Ising model on the square lattice, with J₁, J₃, J₄, J₅, J₆ and J₇

The infinite square lattice consists of the integer points (x, y), with metric R² = x² + y². Each site has a spin σ = ±1, and H = Σ J σᵢσⱼ, counting each pair once, with couplings labelled by symmetry class.

class | R² | example | pairs per site
1 | 1 | (0,0) to (1,0) | 2
3 | 4 | (0,0) to (2,0) | 2
4 | 5 | (0,0) to (2,1) | 4
5 | 8 | (0,0) to (2,2) | 2
6 | 9 | (0,0) to (3,0) | 2
7 | 10 | (0,0) to (3,1) | 4

Bound the ground-state energy per site, E₀, for (J₁, J₃, J₄, J₅, J₆, J₇) = (20, 6, 4, 2, −3, 7), (3, 1, 1, 1, 1, 1), (8, 2, 3, 4, −2, 3) and (−6, −1, −2, −2, 5, 3).

With spatial averages C = ⟨σᵢσⱼ⟩, the energy per site is E = 2J₁C₁ + 2J₃C₃ + 4J₄C₄ + 2J₅C₅ + 2J₆C₆ + 4J₇C₇. An inequality that holds in every state of a small cluster can be averaged over all the cluster's symmetry images. That makes it a linear constraint on these moments in any configuration, periodic or not. Below, a, b, c, … are the values on a cluster's sites, in order, and brackets give the classes of their pairs. Each step adds a constraint that the last optimum violates, and minimizes E again. The steps were picked from a wider search, with the final certificate known.

For (20, 6, 4, 2, −3, 7), E = 40C₁ + 12C₃ + 16C₄ + 4C₅ − 6C₆ + 28C₇. Term by term, E ≥ −106 at the moments (C₁, C₃, C₄, C₅, C₆, C₇) = (−1, −1, −1, −1, 1, −1).
On the triangle a (0,0), b (1,0), c (3,1) [ab in class 1; bc in 4; ac in 7], ⟨(a+b+c)²⟩ = 3 + 2C₁ + 2C₄ + 2C₇ ≥ 1, as the sum is odd, so L₁ = 1 + C₁ + C₄ + C₇ ≥ 0. It was −2 at the last optimum; now linear programming gives E ≥ −74 at (−1, −1, 1, −1, 1, −1).
On the straight row a (0,0), b (1,0), c (2,0) [ab, bc in 1; ac in 3], (a+b+c)² ≥ 1 gives L₂ = 1 + 2C₁ + C₃ ≥ 0. It was −2; now E ≥ −50 at (−1, 1, 1, −1, 1, −1).
On (0,0), (3,1), (1,3) [bc in 5; ab, ac in 7], (a+b+c)² ≥ 1 gives L₃ = 1 + C₅ + 2C₇ ≥ 0. It was −2; now E ≥ −42 at (−1, 1, 1, 1, 1, −1).
On (0,0), (1,0), (3,0) [ab in 1; bc in 3; ac in 6], (a+b−c)² ≥ 1 gives L₄ = 1 + C₁ − C₃ − C₆ ≥ 0. It was −2, but (−1/3, −1/3, 1/3, 1, 1, −1) still reaches −42.
On (0,0), (3,1), (0,2) [ac in 3; ab, bc in 7], (a+b+c)² ≥ 1 gives L₅ = 1 + C₃ + 2C₇ ≥ 0. It was −4/3; now E ≥ −118/3 at (−1/3, −1/3, −1/3, −1/3, 1, −1/3).
On a (0,0), b (2,0), c (0,1), d (2,1), e (1,3) [ac, bd in 1; ab, cd in 3; ad, bc, ce, de in 4; ae, be in 7], ⟨(a+b+c+d+e)²⟩ = 5 + 4C₁ + 4C₃ + 8C₄ + 4C₇ ≥ 1, so L₆ = 1 + C₁ + C₃ + 2C₄ + C₇ ≥ 0. It was −2/3; now E ≥ −37 at (−1/2, 0, 0, 0, 1/2, −1/2).
The certificate is E + 37 = 9L₁ + (43/4)L₂ + 4L₃ + 6L₄ + (15/4)L₅ + (7/2)L₆, in which no term is negative. From above, a search of periodic cells suggests σ = −1 only where x − y ≡ 0, 1, 3, 6 mod 8 (8-site cell). Per cell 12 of 16, 8 of 16, 16 of 32, 8 of 16, 4 of 16 and 24 of 32 pairs are antiparallel, which matches the optimum, so E₀ = −37.
Relative to the ordering energy (a uniformly random configuration’s energy minus this one’s), 37, the gap went 186%, 100%, 35%, 14%, 14%, 6.3%, 0, and dropping one constraint reopens it to 24% (L₁), 46% (L₂), 11% (L₃), 14% (L₄), 14% (L₅) or 6.3% (L₆). For general couplings the multipliers are J₁ − 2J₃ − 2J₅ + 3J₆ + 2J₇ on L₁, (3J₁ + 2J₃ − 4J₄ + 2J₅ + J₆ − 2J₇)/4 on L₂, 2J₅ on L₃, −2J₆ on L₄, (2J₃ + 6J₇ − J₁ − 4J₄ − 6J₅ − 3J₆)/4 on L₅ and (2J₃ + 4J₄ + 2J₅ − J₁ − 3J₆ − 2J₇)/2 on L₆. Varying J₇ alone, the proof holds for 9/2 ≤ J₇ ≤ 21/2.

For (3, 1, 1, 1, 1, 1), E = 6C₁ + 2C₃ + 4C₄ + 2C₅ + 2C₆ + 4C₇. With L₁ to L₆, E ≥ −26/3 at (−2/3, 1/3, −1/3, −1, −1, 0).
On (0,0), (1,0), (2,2) [ab in 1; bc in 4; ac in 5], (a+b+c)² ≥ 1 gives L₇ = 1 + C₁ + C₄ + C₅ ≥ 0. It was −1; now E ≥ −68/9 at (−5/9, 1/9, −1/9, −1/3, −1, −1/3).
On (0,0), (3,0), (0,1) [ac in 1; ab in 6; bc in 7], (a+b+c)² ≥ 1 gives L₈ = 1 + C₁ + C₆ + C₇ ≥ 0. It was −8/9; now E ≥ −6 at (0, −1, 0, −1, −1, 0).
On (0,0), (2,0), (0,2) [ab, ac in 3; bc in 5], (a+b+c)² ≥ 1 gives L₉ = 1 + 2C₃ + C₅ ≥ 0. It was −2; now E ≥ −76/13 at (−5/13, −3/13, −1/13, −7/13, −5/13, −3/13).
On a (0,−1), b (0,0), c (2,0), d (3,0), e (1,2) [ab, cd in 1; bc in 3; ac, be, ce in 4; de in 5; bd in 6; ad, ae in 7], ⟨(a+b+c+d+e)²⟩ = 5 + 4C₁ + 2C₃ + 6C₄ + 2C₅ + 2C₆ + 4C₇ ≥ 1, so L₁₀ = 2 + 2C₁ + C₃ + 3C₄ + C₅ + C₆ + 2C₇ ≥ 0. It was −8/13; now E ≥ −16/3 at (−2/3, 1/3, 0, −1/3, 0, −1/3).
The certificate is E + 16/3 = L₂ + (1/3)L₃ + (1/6)L₄ + (1/2)L₇ + L₈ + (7/6)L₁₀. Take σ = −1 only where 3x + 2y ≡ 0, 1, 2 mod 6 (6-site cell). Per cell 10 of 12, 4 of 12, 12 of 24, 8 of 12, 6 of 12 and 16 of 24 pairs are antiparallel, which matches the optimum, so E₀ = −16/3.
Relative to the ordering energy, 16/3, the gap went 63%, 42%, 13%, 9.6%, 0, and dropping one constraint reopens it to 25% (L₂), 5.0% (L₃), 6.3% (L₇), 25% (L₈) or 9.6% (L₁₀). Dropping just L₄ costs nothing. The simpler choice of σ = −1 only where x + y ≡ 0 mod 2 (2-site √2×√2 cell) has moments (−1, 1, −1, 1, −1, 1), so the certificate's nonzero term is L₃ = 4, and it lies (1/3)·4 = 4/3 above the lower bound.

For (8, 2, 3, 4, −2, 3), E = 16C₁ + 4C₃ + 12C₄ + 8C₅ − 4C₆ + 12C₇. With L₁ to L₁₀, E ≥ −240/13 at (−5/13, −3/13, −1/13, −7/13, 11/13, −3/13).
On a (0,0), b (2,0), c (0,1), d (2,1), e (0,2) [ac, bd, ce in 1; ab, ae, cd in 3; ad, bc, de in 4; be in 5], ⟨(a+b+c+d+e)²⟩ = 5 + 6C₁ + 6C₃ + 6C₄ + 2C₅ ≥ 1, so L₁₁ = 2 + 3C₁ + 3C₃ + 3C₄ + C₅ ≥ 0. It was −8/13; now E ≥ −160/9 at (−5/9, 1/9, −1/9, −1/3, 1/3, −1/3).
On (0,0), (1,1), (2,2) [ab, bc in a further class 2, with R² = 2; ac in 5], (a−b+c)² ≥ 1 gives 1 + C₅ − 2C₂ ≥ 0. On a (1,−1), b (0,0), c (1,0), d (3,1), e (0,2) [ac, bc in 1; ab in 2; be in 3; cd, ce in 4; ad in 5; ae, bd, de in 7], ⟨(a+b+c+d+e)²⟩ = 5 + 4C₁ + 2C₃ + 4C₄ + 2C₅ + 6C₇ + 2C₂ ≥ 1, so 2 + 2C₁ + C₃ + 2C₄ + C₅ + 3C₇ + C₂ ≥ 0. Adding these two with weights 1 and 2 cancels C₂ and leaves L₁₂ = 5 + 4C₁ + 2C₃ + 4C₄ + 3C₅ + 6C₇ ≥ 0. It was −4/9; now E ≥ −17 at (−1/2, 0, 0, −1/2, 1/2, −1/4).
On a (0,0), b (1,0), c (2,0), d (0,1), e (1,1), f (2,1), g (0,2), k (1,2), l (2,2), add these lines, whose means follow the arrows:
  7(ab + ad + bc + cf + dg + fl + gk + kl) − 2(be + de + ef + ek) → 48C₁
  10(ac + ag + cl + gl) + 4(bk + df) → 48C₃
  7(af + ak + bg + bl + cd + ck + dl + fg) → 56C₄
  12(al + cg) → 24C₅
  4(bd + bf + dk + fk) − 4(ae + ce + eg + el) → 0, in class 2
Over 2⁹ states the least sum is −32, so L₁₃ = 4 + 6C₁ + 6C₃ + 7C₄ + 3C₅ ≥ 0. It was −1/2; now E ≥ −50/3 at (−5/9, 1/9, 0, −4/9, 1/3, −5/18).
The certificate is E + 50/3 = (1/3)L₂ + (1/2)L₃ + 4L₄ + (11/6)L₁₂ + (2/3)L₁₃. Take σ = −1 only where 4x − y ≡ 0, 1, 3, 5, 8, 10 mod 12 (12-site cell). Per cell 18 of 24, 12 of 24, 24 of 48, 16 of 24, 6 of 24 and 32 of 48 pairs are antiparallel, and the moments are (−1/2, 0, 0, −1/3, 1/2, −1/3), so E₀ = −50/3.
Relative to the ordering energy, 50/3, the gap went 11%, 6.7%, 2.0%, 0, and dropping one constraint reopens it to 1.6% (L₂), 0.97% (L₃), 20% (L₄), 3.4% (L₁₂) or 2.0% (L₁₃). The simpler choice of σ = −1 only where 3x + 2y ≡ 0, 1, 2 mod 6 (6-site cell) has moments (−2/3, 1/3, 0, −1/3, 0, −1/3), so the certificate's nonzero term is L₁₃ = 1, and it lies (2/3)·1 = 2/3 above the lower bound.

For (−6, −1, −2, −2, 5, 3), E = −12C₁ − 2C₃ − 8C₄ − 4C₅ + 10C₆ + 12C₇. With L₁ to L₁₃, E ≥ −48 at (1, 1, 1, 1, −1, −1).
On the sites of L₁, (a−b+c)² ≥ 1 gives L₁₄ = 1 − C₁ − C₄ + C₇ ≥ 0. It was −2; now E ≥ −32 at (1, 1, −1, 1, −1, −1).
On the sites of L₄, (a−b+c)² ≥ 1 gives L₁₅ = 1 − C₁ − C₃ + C₆ ≥ 0. It was −2; now E ≥ −24 at (1, −1, 0, 1, −1, 0).
On (0,0), (3,0), (1,2) [ac in 4; bc in 5; ab in 6], (a+b−c)² ≥ 1 gives L₁₆ = 1 − C₄ − C₅ + C₆ ≥ 0. It was −1; now E ≥ −20 at (1, −1/3, −1/3, 1, −1/3, −1/3).
On the sites of L₂, (a−b+c)² ≥ 1 gives L₁₇ = 1 − 2C₁ + C₃ ≥ 0. It was −4/3; now E ≥ −96/5 at (3/5, 1/5, −1/5, 1, −1/5, −3/5).
On the sites of L₇, (b+c−a)² ≥ 1 gives L₁₈ = 1 − C₁ + C₄ − C₅ ≥ 0. It was −4/5; now E ≥ −19 at (1/2, 0, 0, 1/2, −1/2, −1/2).
On a (0,−1), b (1,−1), c (0,0), d (1,0), e (2,0), f (3,0), g (0,2), k (1,2), l (2,2), add:
  −(ab + bd + de + ef + gk) → −5C₁
  2gl + df − dk − 2cg → 0, in class 3
  dg + ek − ae − 2fl − 3bf → −4C₄
  −(eg + fk) − 2cl → −4C₅
  2(ag + cf) + bk → 5C₆
  2(af + bl) + bg − ak → 4C₇
  ad + be − 2bc → 0, in class 2
Over 2⁹ states the least sum is −8, so L₁₉ = 8 − 5C₁ − 4C₄ − 4C₅ + 5C₆ + 4C₇ ≥ 0. It was −1; now E ≥ −56/3 at (1/3, −1/3, 1/3, −1/3, −1, −1/3).
On a (1,−1), b (0,0), c (1,0), d (3,1), e (0,2) [ac, bc in 1; ab in 2; be in 3; cd, ce in 4; ad in 5; ae, bd, de in 7], ⟨(a+b−c+d+e)²⟩ = 5 − 4C₁ + 2C₃ − 4C₄ + 2C₅ + 6C₇ + 2C₂ ≥ 1, so 2 − 2C₁ + C₃ − 2C₄ + C₅ + 3C₇ + C₂ ≥ 0. On a (2,−1), b (0,0), c (3,0), d (0,1), e (1,2) [bd in 1; ac, de in 2; ab, be in 4; ad, ce in 5; bc in 6; ae, cd in 7], ⟨(b+c+d−a−e)²⟩ = 5 + 2C₁ − 4C₄ − 4C₅ + 2C₆ + 4C₇ − 4C₂ ≥ 1, so 2 + C₁ − 2C₄ − 2C₅ + C₆ + 2C₇ − 2C₂ ≥ 0. Adding these two with weights 2 and 1 cancels C₂ and leaves L₂₀ = 6 − 3C₁ + 2C₃ − 6C₄ + C₆ + 8C₇ ≥ 0. It was −4/3; now E ≥ −18 at (1/2, 0, 0, 1/4, −1/2, −1/2).
The certificate is E + 18 = (3/2)L₅ + L₁₄ + (9/2)L₁₅ + L₁₉ + (1/2)L₂₀. Take σ = −1 only where y ≡ 0 mod 2 (2-site cell). Per cell 2 of 4, 0 of 4, 4 of 8, 0 of 4, 2 of 4 and 8 of 8 pairs are antiparallel, and the moments are (0, 1, 0, 1, 0, −1), so E₀ = −18.
Relative to the ordering energy, 18, the gap went 167%, 78%, 33%, 11%, 6.7%, 5.6%, 3.7%, 0, and dropping one constraint reopens it to 2.2% (L₅), 0.48% (L₁₄), 28% (L₁₅), 5.6% (L₁₉) or 3.7% (L₂₀). The simpler choice of σ = +1 everywhere has moments (1, 1, 1, 1, 1, 1), so the certificate's nonzero terms are L₅ = 4, L₁₉ = 4 and L₂₀ = 8, and it lies (3/2)·4 + 4 + (1/2)·8 = 14 above the lower bound.

The searches whose results were kept took 0.5 s.